A spin-3 Bose gas with collision energies 5, 0, 5, 2: bounds for all particle numbers

N bosons of spin f = 3 share one spatial mode, so each has 7 states. With n_F the number of pairs of total spin F = 0, 2, 4, 6,
H = 5 n₀ + 5 n₄ + 2 n₆.
Bound the ground-state energy E_N for every N, and the energy per pair e = lim 2E_N/N².

Bounds are rounded outwards (lower ones down, upper ones up). Gaps and percentages come from the printed numbers.

The energy per pair is linear in the fractions x_F of pairs with each F, and any condensate bounds it from above. In one Zeeman state the x_F are squared Clebsch–Gordan coefficients, and the energies are about 2 for |3⟩, 3.364 for |2⟩, 2.208 for |1⟩ and 2.749 for |0⟩. The lowest has x = (0, 0, 0, 1). Among all superpositions of two Zeeman states, the following have the two lowest interior minima. The state √p |3⟩ + √(1 − p) |−2⟩ has 2 p² + (37/11) (1 − p)² + (914/231) p(1 − p), which is 6005/3003 ≤ 2.000 at p = 64/65. The state √p |2⟩ + √(1 − p) |0⟩ has (37/11) p² + (635/231) (1 − p)² + (538/231) p(1 − p), which is at most 2.086 at p = 183/437. A search over all 7 amplitudes finds nothing below the best of these, so e ≤ 2.000, with x ≈ (0, 0.018, 0.012, 0.970).

For k = 1, …, 6, the rank-k multipole's square, N + 2 Σ R_k(F) n_F with the 6j symbol R_k(F) = 7{3 3 F; 3 3 k}, isn't negative. So G_k = Σ R_k(F) x_F ≥ −1/(N − 1), which tends to 0. Minimizing over the x_F under such conditions bounds e from below. Start from e ≥ 0 at x₂ = 1, and each time impose the violated one that gains most.
1. G₄ = (198 x₀ − 99 x₂ + 97 x₄ + 9 x₆)/198 is −0.5 there. Imposing G₄ ≥ 0 gives e ≥ 1.666, at x₀ = 1/3 and x₂ = 2/3. In its place, G₁ (which was −0.75) would give 1.000.
2. G₁ = (−12 x₀ − 9 x₂ − 2 x₄ + 9 x₆)/12 is −5/6 there. Imposing G₁ ≥ 0 gives e ≥ 1.761, at x₀ = 1/7, x₂ = 1/3 and x₆ = 11/21. In its place, G₃ (which was −0.22) would give 1.761 and G₅ (which was −0.056) would give 1.761.
All 6 now hold. As Σ x_F = 1,
5 x₀ + 5 x₄ + 2 x₆ = 37/21 + (352/105) G₄ + (4/35) G₁ + (218/135) x₄,
so for every N, (37/21) N(N − 1) − (52/15) N ≤ 2E_N ≤ (6005/3003) N(N − 1).

Unrounded, the best condensate has G₁ ≈ 0.71, G₂ ≈ 0.40, G₃ ≈ 0.17, G₄ ≈ 0.041, G₅ ≈ 0.018, G₆ ≈ 0.0086. With its energy rounded up to 2.000, the excess of 0.239 over 1.761 comes from the certificate's terms (multiplier times value in the unrounded state), led by (352/105)·0.0409 for G₄ (57%), (4/35)·0.712 for G₁ (34%) and (218/135)·0.0119 for x₄ (8%). The other 1% is rounding.

Any q of the bosons have at least the q-particle ground energy, so that energy per pair also bounds e. It can be taken for the plain H, or after subtracting the best multiples of the G_k.
q | levels | e ≥, plain | e ≥, with G_k | gap | time
2 | 4 | 0.000 | 1.761 | 33% | <1 ms
3 | 8 | 0.959 | 1.790 | 29% | 80 ms
4 | 18 | 1.387 | 1.807 | 27% | 0.1 s
6 | 58 | 1.644 | 1.842 | 22% | 0.1 s
8 | 151 | 1.765 | 1.871 | 18% | 0.3 s
12 | 676 | 1.878 | 1.904 | 13% | 1 s
Gaps are shares of 19/7 − 2.000, the gain over the mean pair energy. So 1.904 ≤ e ≤ 2.000, with the lower bound from the row q = 12, whose own certificate isn't printed.

At finite N, the bounds on E_N are:
N | ≥ (same certificate) | ≥ (linear program at this N) | ≤ (diagonalization) | ≤ (condensate)
8 | 35.4 | 35.4 | 49.5 | 56.0
9 | 47.8 | 47.8 | 65.1 | 72.0
12 | 95.4 | 95.4 | 124.0 | 132.0
16 | 183.6 | 183.6 | 230.6 | 240.0
24 | 444.6 | 444.6 | 540.4 | 552.0